Sums of squares for a spin-½ chain with XZ, ZX and X terms

Each site n ∈ ℤ has a spin ½, with Pauli matrices Xₙ, Yₙ, Zₙ, and

H = Σₙ [XₙZₙ₊₁ + ZₙXₙ₊₁ − Xₙ].

Bound the ground-state energy per site, e, by writing H as a constant plus squares.

Bounds are rounded outwards (lower ones down, upper ones up), but values after ≈ are rounded to the nearest. Gaps come from the printed numbers.

Term by term, e ≥ −3. Anticommuting terms do better, with a term shared among its translates where that helps: (X₁Z₂ − X₂)² = 2 and (0.5Z₁X₂ + 0.5Z₂X₃)² = 0.5, so e ≥ −√2 − √0.5 ≥ −2.122.

A square A†A has a nonnegative mean, and a Pauli string's lies in [−1, 1]. Write ≃ for equality once summed over translates.
A = 6 − 12X₂ + 2X₄ + 5iX₁Y₂ + 5iY₂X₃ has A†A = 234 − 144X₂ + 24X₄ + 120X₁Z₂ + 120Z₂X₃ + 50X₁X₃ − 48X₂X₄ ≃ 234 − 120X₁ + 120X₁Z₂ + 120Z₁X₂ + 2X₁X₃.
The summand of H is then ≃ (1/120) A†A − 39/20 − (1/60) X₁X₃, so e ≥ −39/20 − 1/60 = −59/30 ≈ −1.9667.

Matrix-product states of bond dimension χ give e ≤ −1.89418 (χ = 2), −1.894858 (χ = 4) and −1.894859 (χ = 8 to 32). The best product state found has −1.760173, which puts the correlation energy at about 0.134686. Gaps to −1.894859 below are fractions of that.

A semidefinite program finds the best squares built from all strings, of limited length, in a window of sites, with leftover terms of H bounded by their size:

most factors | most sites spanned | window | strings | e ≥ | gap | time
1 | 1 | 4 | 13 | −2.189 | 218% | 0.01 s
1 | 1 | 12 | 37 | −2.185 | 215% | 0.02 s
2 | 2 | 4 | 40 | −1.906 | 8.3% | 0.02 s
2 | 2 | 10 | 112 | −1.89523 | 0.28% | 0.3 s
2 | 3 | 6 | 100 | −1.89579 | 0.69% | 0.2 s
3 | 3 | 4 | 112 | −1.906 | 8.3% | 0.2 s
3 | 3 | 6 | 208 | −1.89574 | 0.65% | 2 s
2 | 3 | 10 | 184 | −1.894941 | 0.061% | 2 s

So −1.894941 ≤ e ≤ −1.894859. The lower bound comes from the row (2, 3, 10), by a separate certificate that is not printed. The row (2, 2, 10) falls from −1.89523 to −1.8984 when the squares may not use Yₙ anywhere, −1.8965 without Zₙ, −1.8965 without ZₙZₙ₊₁, −1.8960 without XₙXₙ₊₁, −1.89571 without Xₙ, −1.89540 without the identity, −1.89536 without XₙZₙ₊₁ and −1.89536 without ZₙXₙ₊₁. Other strings, which it uses no more than these, were not tested.

uncertified mean | best row's optimum | trial state
XₙZₙ₊₁ | −0.585 | −0.585
ZₙXₙ₊₁ | −0.585 | −0.585
Xₙ | 0.725 | 0.726
XₙXₙ₊₂ | 0.558 | 0.558